Is the ground state in a magnetic field rotationally symmetric?

(a) A particle in the plane has H = −∇² − BL + B²r²/4 + v, with L its angular momentum, B = 10 and v = r⁶/4 − r². Let E(m) be its lowest energy with L = m. Without a field the ground state has m = 0. Prove or refute that it still has.
(b) As in (a), with v = r⁶ − r².
(c) As in (a), with v = 2r⁶ − r².

Bounds are rounded outwards (lower ones down, upper ones up). Differences and percentages come from the rounded numbers as printed.

(a) For ψ = rᵐe^(imθ)f(r) with m ≥ 0, f is a radial function in 2m + 2 dimensions with V = v + B²r²/4 − mB, and E(−m) = E(m) + 2mB.

For m = 4, V = r⁶/4 + 24r² − 40. The state f = e^(−ar²/2) has ⟨rⁿ⁺²⟩/⟨rⁿ⟩ = (n + 10)/(2a), and kinetic energy 5a. So ⟨H⟩ = 5a + 105/(2a³) + 120/a − 40, which has a minimum near a = 5.02, and a = 5 gives E(4) ≤ 25 + 21/50 + 24 − 40 = 471/50 = 9.42.

For m = 0, V = r⁶/4 + 24r². For real W(r), integrating ‖ψ′ + Wψ‖² by parts gives H = A†A + U, with A = d/dr + W and U = V + div W − W², where div W = W′ + W/r (it is enough to treat ψ that vanish near r = 0). As A†A ≥ 0, E(0) ≥ inf U, and a number lies under U if the difference can be written with no negative term. With W = ar, U = r⁶/4 + (24 − a²)r² + 2a, and inf U is largest near a = 4.90. For W = 49r/10,
  div W = 49/5 and W² = 2401r²/100
  U = r⁶/4 − r²/100 + 49/5
  U − 4899/500 = r⁶/4 − r²/100 + 1/500 = (r² − 1/5)²(r²/4 + 1/20) + r⁴/20 ≥ 0
so E(0) ≥ 4899/500 > 9.79.

So the claim is false. Uncertified, the levels for m = 0 to 5 are 9.811, 9.646, 9.518, 9.439, 9.417 and 9.463. The proved E(0) − E(4) ≥ 9.79 − 9.42 = 0.37 is 94% of the numerical difference.

(b) For m = 1, V = r⁶ + 24r² − 10. The state f = e^(−ar²/2) has ⟨rⁿ⁺²⟩/⟨rⁿ⟩ = (n + 4)/(2a), and kinetic energy 2a. So ⟨H⟩ = 2a + 24/a³ + 48/a − 10, which has a minimum near a = 5.04, and a = 5 gives E(1) ≤ 10 + 24/125 + 48/5 − 10 = 1224/125 = 9.792.

For m = 0, V = r⁶ + 24r². With W = ar, U = r⁶ + (24 − a²)r² + 2a, and inf U is largest near a = 4.91. For W = 59r/12,
  div W = 59/6 and W² = 3481r²/144
  U = r⁶ − 25r²/144 + 59/6
  U − 5647/576 = r⁶ − 25r²/144 + 17/576 = (r² − 1/4)²(r² + 17/36) + r⁴/36 ≥ 0
so E(0) ≥ 5647/576 > 9.803.

So the claim is false. Uncertified, the levels for m = 0 to 3 are 9.8473, 9.7888, 9.8628 and 10.1006. The proved E(0) − E(1) ≥ 9.803 − 9.792 = 0.011 is 19% of the numerical difference.

(c) For m = 0, V = 2r⁶ + 24r². The state ψ = e^(−ar²/2) has ⟨rⁿ⁺²⟩/⟨rⁿ⟩ = (n + 2)/(2a), and kinetic energy a. So ⟨H⟩ = a + 12/a³ + 24/a, which has a minimum near a = 5.04, and a = 5 gives E(0) ≤ 5 + 12/125 + 24/5 = 1237/125 = 9.896.

For m = 1, V = 2r⁶ + 24r² − 10. For real W(r), integrating ‖f′ + Wf‖² by parts gives H = A†A + U, with A = d/dr + W and U = V + div W − W², where div W = W′ + 3W/r (it is enough to treat f that vanish near r = 0). As A†A ≥ 0, E(1) ≥ inf U, and a number lies under U if the difference can be written with no negative term. With W = kr³ + br² + ar, U = (2 − k²)r⁶ − 2bkr⁵ − (2ak + b²)r⁴ − 2abr³ + (−a² + 6k + 24)r² + 5br + 4a − 10, and inf U is largest near a = 5.08, b = −0.374 and k = 0.580. For W = 11r³/20 − 7r²/20 + 203r/40,
  div W = 33r²/10 − 7r/4 + 203/10 and W² = 121r⁶/400 − 77r⁵/200 + 1141r⁴/200 − 1421r³/400 + 41209r²/1600
  U = 679r⁶/400 + 77r⁵/200 − 1141r⁴/200 + 1421r³/400 + 2471r²/1600 − 7r/4 + 103/10
  U − 397/40 = (r − 5/6)²[(r − 1/2)²(679r²/400 + 2947r/600 + 461/480) + 2(r − 3/8)² + 11r/1350 + 179/9600] + 12503r²/518400 + 19r/77760 ≥ 0
so E(1) ≥ 397/40 = 9.925.

With the same W, each further unit of m adds 2W/r − B = 11r²/10 − 7r/10 + 3/20 to U, and 11r²/10 − 7r/10 + 3/20 = (11/10)(r − 7/22)² + 17/440 ≥ 0. So the bound holds for every m ≥ 1, and the claim is true here.

Uncertified, the levels for m = 0 to 2 are 9.8938, 9.9638 and 10.2711. The proved E(1) − E(0) ≥ 9.925 − 9.896 = 0.029 is 41% of the numerical difference.